BN¹¹⁺ at a bond length of 5, lowest δ state: a lower bound from the local energy, built term by term

An electron moves around two fixed nuclei on the z axis: A, of charge 7, at z = −2.5, and B, of charge 5, at z = 2.5. Its distances are a from A and b from B. E is the lowest level with angular momentum 2 about the z axis. In atomic units, without the constant Coulomb energy between A and B,
  H = −∇²/2 + V, with V = −7/a − 5/b.
A large variational calculation gives E ≈ −3.70384 (computed), and the continuum for this symmetry starts at 0. The task is to prove a lower bound without a basis set.

The configurations are |a − b| ≤ 5 ≤ a + b. Let c = (a² + b² − 25)/(2ab), the cosine of the angle between the directions to A and B. The lowest state is unique and has no nodes beyond those that its symmetry forces, so it is χ times a function of a and b, where χ = (x + iy)². As ∇²χ = 0, ∇²(χf) = χΔf, where Δf = ∇²f + 2∇χ·∇f/χ. Then
  |∇a|² = 1, |∇b|² = 1, ∇a·∇b = c, Δa = 6/a, Δb = 6/b.

The local energy of φ = χ exp(−S) is
  W = Hφ/φ = V + ΔS/2 − |∇S|²/2.
For any state ψ of this form, integration by parts gives ⟨ψ|H − W|ψ⟩ = ∫|∇ψ − ψ∇φ/φ|²/2 ≥ 0, so E ≥ inf W (Barta's inequality). Here S must be finite inside the region. It may have cusps, but no kink across a surface, which would add a delta function to W. W is concave in the coefficients of S, so optimizing them is a convex problem with one constraint for each configuration, and only a few constraints are active. Adding a multiple of f to S changes W at the rate Δf/2 − ∇S·∇f. It can raise the best bound by at most its coefficient times the sum of these rates, weighted by the active constraints' Lagrange multipliers. Limits are for ε → 0⁺. Where W diverges, the constraint is that its leading coefficient is not negative, and the rates are those of that coefficient. The rates use the printed coefficients. Multipliers and optimized values are only computed. The multipliers add up to 1, apart from those where W diverges, and negligible ones are left out. “Proved” means that W ≥ the bound, with its denominators cleared, was verified rigorously for all configurations by Bernstein subdivision. Proved bounds are rounded down, and the gaps and their percentages come from the bounds and E as printed.

Start with S = αa + βb, for which
  W = (3α − 7)/a + (3β − 5)/b − α²/2 − β²/2 − αβc.
With β = 1.67 and α = 2.34, E ≥ −8.1 is proved, which leaves a gap of 4.4 to the computed E.
At the optimum, the active constraints are:
  (1) a = 2, b = 7 (on the axis, on the side of A): W = −α²/2 − αβ − β²/2 + 3α/2 + 3β/7 − 59/14, multiplier 1
  (2) a = 5 + ε, b = ε (at B): εW → 3β − 5, multiplier 1.2
  (3) a = ε, b = 5 + ε (at A): εW → 3α − 7, multiplier 0.83
Constraint (1) lies on a = b − 5, where
  W = (3β − 5)/b − (α + β)²/2 + (3α − 7)/(b − 5).

Each new term comes from a scan of simple ones, with constants sized from the variational wave function. Every candidate in turn is added, with all the coefficients roughly optimized, and one is picked by how much of the gap it closes, with a penalty for a long Δf. The other candidates shown are sampled afterwards, favouring those that gain, but leaving out any that beat it or nearly tie. Pairs of the candidates shown are tried too, though some may be skipped. A pair is kept only if it looks clearly better than those tried that include the term picked and have no tiny coefficient. The search also tries dropping a term that it added earlier, or changing any constant in it. These tries are reported only when they are adopted.

Round 1. About 50 candidates are tried for a term γf, including these:
  f = (a − b)³, Δf = −18a²/b + 66a + 18b²/a − 66b − 12ac + 12bc.
  f = ln(2 + a), Δf = 6/(a(2 + a)) − 1/(2 + a)².
  f = ln(8 − a + b), Δf = −6/(a(8 − a + b)) + 6/(b(8 − a + b)) + 2(c − 1)/(8 − a + b)².
  f = 1/(a + b), Δf = −6/(a(a + b)²) − 6/(b(a + b)²) + 4(1 + c)/(a + b)³.
  f = (a − b)⁴, Δf = 24(a − b)³/a − 24(a − b)³/b + 24(1 − c)(a − b)².
One more from the sample is left out, because its weighted sum of rates is unreliable.
With all the coefficients optimized again:
  f | rates at (1), (2), (3) | weighted sum | best γ | bound
  (a − b)³ | 80.4, −225, 225 | −2.9 | no gain (meaning under about 1% of what is left to gain)
  ln(2 + a) | −0.66, 0, 1.5 | 0.59 | no gain
  ln(8 − a + b) | −0.082, 1, −0.23 | 0.93 | 7.5 | −3.74
  1/(a + b) | 0.081, −0.12, −0.12 | −0.16 | no gain
  (a − b)⁴ | −540, −1500, −1500 | −3600 | −0.0021 | −4.01
Keep ln(8 − a + b), so that S = αa + βb + γ ln(8 − a + b).
With γ = 7.5, β = −0.5 and α = 2.96, E ≥ −3.74 is proved, which leaves a gap of 0.036.
At the optimum, the active constraints are:
  (1) a = 1.27, b = 5.11 (on the side of A): multiplier 0.98
  (2) a = 5.2, b = 1.2 (on the side of B): multiplier 0.02

Round 2. About 45 candidates are tried for a term δf, including these:
  f = ln(6 + a − b), Δf = 6/(a(6 + a − b)) − 6/(b(6 + a − b)) + 2(c − 1)/(6 + a − b)².
  f = 1/(a² + b²), Δf = −4(50 + 3a² + 3b²)/(a² + b²)³.
  f = ln(2 + a + b), Δf = 6/(a(2 + a + b)) + 6/(b(2 + a + b)) − 2(1 + c)/(2 + a + b)².
  f = ln(5.5 + a − b), Δf = 6/(a(5.5 + a − b)) − 6/(b(5.5 + a − b)) + 2(c − 1)/(5.5 + a − b)².
  f = b²/(30 + b²), Δf = 180(70 + b²)/(30 + b²)³.
With all the coefficients optimized again:
  f | rates at (1), (2) | weighted sum | best δ | bound
  ln(6 + a − b) | −0.15, −0.18 | −0.15 | −0.049 | −3.732
  1/(a² + b²) | 0.0036, 0.012 | 0.0038 | 2.7 | −3.730
  ln(2 + a + b) | −0.020, −0.026 | −0.020 | −0.91 | −3.723
  ln(5.5 + a − b) | −0.26, −0.19 | −0.26 | −0.019 | −3.734
  b²/(30 + b²) | −0.012, 0.085 | −0.010 | −1.9 | −3.725
Keep ln(2 + a + b), so that S = αa + βb + γ ln(8 − a + b) + δ ln(2 + a + b).
With δ = −0.9, γ = 7.5, β = −0.39 and α = 3.061, E ≥ −3.7238 is proved, which leaves a gap of 0.020.
At the optimum, the active constraints are:
  (1) a = 1.44, b = 5.28 (on the side of A): multiplier 0.902
  (2) a = 0.58, b = 4.42 (between A and B, on the side of A): multiplier 0.09
  (3) a = 4.5, b = 0.5 (between A and B, on the side of B): multiplier 0.008
Constraint (2) lies on a = 2.5 + 0.5ℓ, b = 2.5 − 0.5ℓ for some ℓ, where
  W = 2(21α + 3δ − 49)/(7(5 + ℓ)) − 6γ/((5 + ℓ)(8 − ℓ)) + 2(21β + 3δ − 35)/(7(5 − ℓ)) + 6γ/((5 − ℓ)(8 − ℓ)) − 2γ/(8 − ℓ)² − (α − β − 2γ/(8 − ℓ))²/2.

Round 3. Try other constants in the term ln(8 − a + b), written as ln(5 + k − a + b):
  k = 0.5: −3.7115
  k = 1: −3.7125
  k = 10: −3.7552
Keep k = 0.5, so that S = αa + βb + γ ln(5.5 − a + b) + δ ln(2 + a + b).
With δ = −0.9, γ = 3.38, β = −0.128 and α = 2.793, E ≥ −3.7119 is proved, which leaves a gap of 0.0081.
At the optimum, the active constraints are:
  (1) a = 1.44, b = 5.29 (on the side of A): multiplier 0.84
  (2) a = 0.575, b = 4.425 (between A and B, on the side of A): multiplier 0.1
  (3) a = 5.2, b = 1.5 (on the side of B): multiplier 0.06

Round 4. About 35 candidates are tried for a term ηf, including these:
  f = (a − b)²/(10 + (a − b)²), Δf = 20(5 − 3a² + 6ab − 3b²)(50 + a² − 2ab + b²)/(ab(10 + a² − 2ab + b²)³).
  f = (a − b)⁵, Δf = 30(a − b)⁴/a − 30(a − b)⁴/b + 40(1 − c)(a − b)³.
  f = b²/(20 + b), Δf = 14/(20 + b) − 10b/(20 + b)² + 2b²/(20 + b)³.
  f = (a − b)⁴.
  f = ln(6 + a − b).
  f = 1/(a² + b²).
With all the coefficients optimized again:
  f | rates at (1), (2), (3) | weighted sum | best η | bound
  (a − b)²/(10 + (a − b)²) | −0.036, −0.11, −0.14 | −0.050 | −0.13 | −3.7052
  (a − b)⁵ | −710, −2100, −32 | −810 | −0.0000044 | −3.7083
  b²/(20 + b) | −0.10, 0.98, 0.058 | 0.017 | no gain
  (a − b)⁴ | 110, 320, −47 | 120 | 0.000035 | −3.7077
  ln(6 + a − b) | −0.12, −0.37, −0.092 | −0.14 | −0.017 | −3.7093
  1/(a² + b²) | 0.00782, −0.0705, 0.0109 | 0.00017 | no gain
Keep (a − b)²/(10 + (a − b)²), so that S = αa + βb + γ ln(5.5 − a + b) + δ ln(2 + a + b) + η(a − b)²/(10 + (a − b)²).
With η = −0.133, δ = −0.91, γ = 3.22, β = −0.0964 and α = 2.7607, E ≥ −3.70526 is proved, which leaves a gap of 0.0014.
At the optimum, the active constraints are:
  (1) a = 1.34, b = 5.39 (on the side of A): multiplier 0.685
  (2) a = 2.34, b = 4.38 (on the side of A): multiplier 0.23
  (3) a = 0.475, b = 4.525 (between A and B, on the side of A): multiplier 0.08
  (4) a = 5.2, b = 1.5 (on the side of B): multiplier 0.005

Round 5. About 35 candidates are tried for a term ζf, including these:
  f = (a − b)⁶, Δf = 36(a − b)⁵/a − 36(a − b)⁵/b + 60(1 − c)(a − b)⁴.
  f = ln(100 + b²), Δf = 14/(100 + b²) − 4b²/(100 + b²)².
  f = (a − b)³.
  f = b/(5 + a), Δf = 6/(b(5 + a)) − 6b/(a(5 + a)²) − 2c/(5 + a)² + 2b/(5 + a)³.
With all the coefficients optimized again:
  f | rates at (1), (2), (3), (4) | weighted sum | best ζ | bound
  (a − b)⁶ | 2400, 840, 8100, 440 | 2500 | 0.00000013 | −3.70490
  ln(100 + b²) | −0.038, 0.044, 0.22, 0.014 | 0.0018 | no gain
  (a − b)³ | 3.5, −31, 12, −20 | −3.9 | −0.00011 | −3.70486
  b/(5 + a) | −0.0499, 0.162, −0.0329, 0.0248 | 0.00057 | no gain
Keep (a − b)³, so that S = αa + βb + γ ln(5.5 − a + b) + δ ln(2 + a + b) + η(a − b)²/(10 + (a − b)²) + ζ(a − b)³.
With ζ = −0.00011, η = −0.101, δ = −0.91, γ = 3.28, β = −0.11168 and α = 2.77573, E ≥ −3.7049 is proved, which leaves a gap of 0.0011.

So far, S = 2.77573a − 0.11168b + 3.28 ln(5.5 − a + b) − 0.91 ln(2 + a + b) − 0.101(a − b)²/(10 + (a − b)²) − 0.00011(a − b)³
gives E ≥ −3.7049. The gap is 0.024% of the first one, and 0.029% of the binding energy. Optimized, all the terms give −3.70486, and leaving out one that was added earlier would give:
  without ln(5.5 − a + b): −4.77
  without ln(2 + a + b): −3.7204
  without (a − b)²/(10 + (a − b)²): −3.7067

The search went further. Those steps are left out, as each gained little or was not proved, but they did lead to a better bound. The best one proved is E ≥ −3.7048, which leaves a gap of 0.00096, and comes from
  S = 2.782a − 0.11795b + 3.305 ln(5.5 − a + b) − 0.91 ln(2 + a + b) − 0.061(a − b)²/(10 + (a − b)²) − 0.00014(a − b)³ − 0.03(a − b)²/(5 + (a − b)²).